Energy bounds for the spin-½ Heisenberg chain with bronze-mean bonds

An infinite chain has spins Sₙ of length ½ (ħ = 1). A bond of type A adds Sₙ·Sₙ₊₁ to H, and one of type B adds 0.5 Sₙ·Sₙ₊₁. The letters are those of the infinite word that A → AAAB, B → A generates. Bound the ground-state energy per site, e.

Bounds are rounded outwards (lower ones down, upper ones up). Gaps come from the printed bounds.

The word begins AAABAAABAAABAAAABAAABAAA. The letter counts transform by [[3, 1], [1, 0]], with leading eigenvalue (3 + √13)/2, so A and B have frequencies (1 + √13)/6 and (5 − √13)/6. Counting longer words in the substituted ones gives theirs likewise. Share each term equally among the windows of three spins that hold it. H is the sum of the windows' operators, so e is at least the mean of their lowest levels.

bonds | frequency | operator | lowest level
AA | (−2 + √13)/3 | 0.5 S₁·S₂ + 0.5 S₂·S₃ | −0.5
AB | (5 − √13)/6 | 0.5 S₁·S₂ + 0.25 S₂·S₃ | −(3 + 2√3)/16 ≈ −0.4040
BA | (5 − √13)/6 | 0.25 S₁·S₂ + 0.5 S₂·S₃ | −(3 + 2√3)/16 ≈ −0.4040

So e ≥ −0.4554.

On four spins equal shares give −0.4807. Shares may depend on the word, if they still add up along the chain. These optimized and rounded ones do better:

bonds | frequency | operator | lowest level
AAA | (−3 + √13)/2 | 0.3 S₁·S₂ + 0.4 S₂·S₃ + 0.3 S₃·S₄ | −(5 + 2√7)/20 ≈ −0.5146
AAB | (5 − √13)/6 | 0.3 S₁·S₂ + 0.5 S₂·S₃ + 0.1 S₃·S₄ | −(9 + 2√21)/40 ≈ −0.4541
ABA | (5 − √13)/6 | 0.2 S₁·S₂ + 0.3 S₂·S₃ + 0.2 S₃·S₄ | −(7 + 2√13)/40 ≈ −0.3553
BAA | (5 − √13)/6 | 0.1 S₁·S₂ + 0.5 S₂·S₃ + 0.3 S₃·S₄ | −(9 + 2√21)/40 ≈ −0.4541

So e ≥ −0.4495.

On five spins equal shares give −0.4385. These optimized and rounded ones do better:

bonds | frequency | operator | lowest level
AAAA | (−7 + 2√13)/3 | 0.25 S₁·S₂ + 0.25 S₂·S₃ + 0.25 S₃·S₄ + 0.25 S₄·S₅ | −0.4820
AAAB | (5 − √13)/6 | 0.25 S₁·S₂ + 0.5 S₂·S₃ + 0.75 S₃·S₄ + 0.25 S₄·S₅ | −0.8388
AABA | (5 − √13)/6 | 0 | 0
ABAA | (5 − √13)/6 | 0 | 0
BAAA | (5 − √13)/6 | 0.25 S₁·S₂ + 0.75 S₂·S₃ + 0.5 S₃·S₄ + 0.25 S₄·S₅ | −0.8388

So e ≥ −0.4239.

From above, cut the chain into blocks in symmetrized ground states, so that cut bonds average to zero. For example, open blocks have ground energies −0.750 for A, −0.375 for B, −1.616 for AAA, −1.286 for AAB and −1.526 for ABA. Optimized cuts give e ≤ −0.348 for blocks of up to 2 spins, −0.384 for 4, −0.397 for 6, −0.399 for 8, −0.401 for 10, −0.402 for 12 and −0.403 for 14. With up to six, the main blocks are AAA (65% of the spins) and AAAA (35%). After 6 substitutions A and B become blocks of 1549 and 469 spins that tile the chain with the frequencies of A and B. On them, matrix-product states of bond dimension 16 have energies of at most −629.73 and −190.71, so the mean energy over the mean length gives e ≤ −0.4065.

In the optimized lower bounds below, each window may pass to the next any operator on their common spins, which can beat the shares printed above. A gap is the distance to −0.4065, as a fraction of |e| ≈ 0.4065.

spins | words | equal shares | gap | optimized | gap | time
3 | 3 | −0.4554 | 12% | −0.4554 | 12% | 0.09 s
4 | 4 | −0.4807 | 18% | −0.449 | 10% | 0.1 s
5 | 5 | −0.4385 | 7.9% | −0.4234 | 4.2% | 0.3 s
6 | 6 | −0.448 | 10% | −0.422 | 3.8% | 0.5 s
7 | 7 | −0.431 | 6.0% | −0.4152 | 2.1% | 0.8 s
8 | 8 | −0.435 | 7.0% | −0.4149 | 2.1% | 2 s

Hence −0.4149 ≤ e ≤ −0.4065. The lower bound comes from the optimized windows of eight spins in this table, by a separate certificate that is not printed.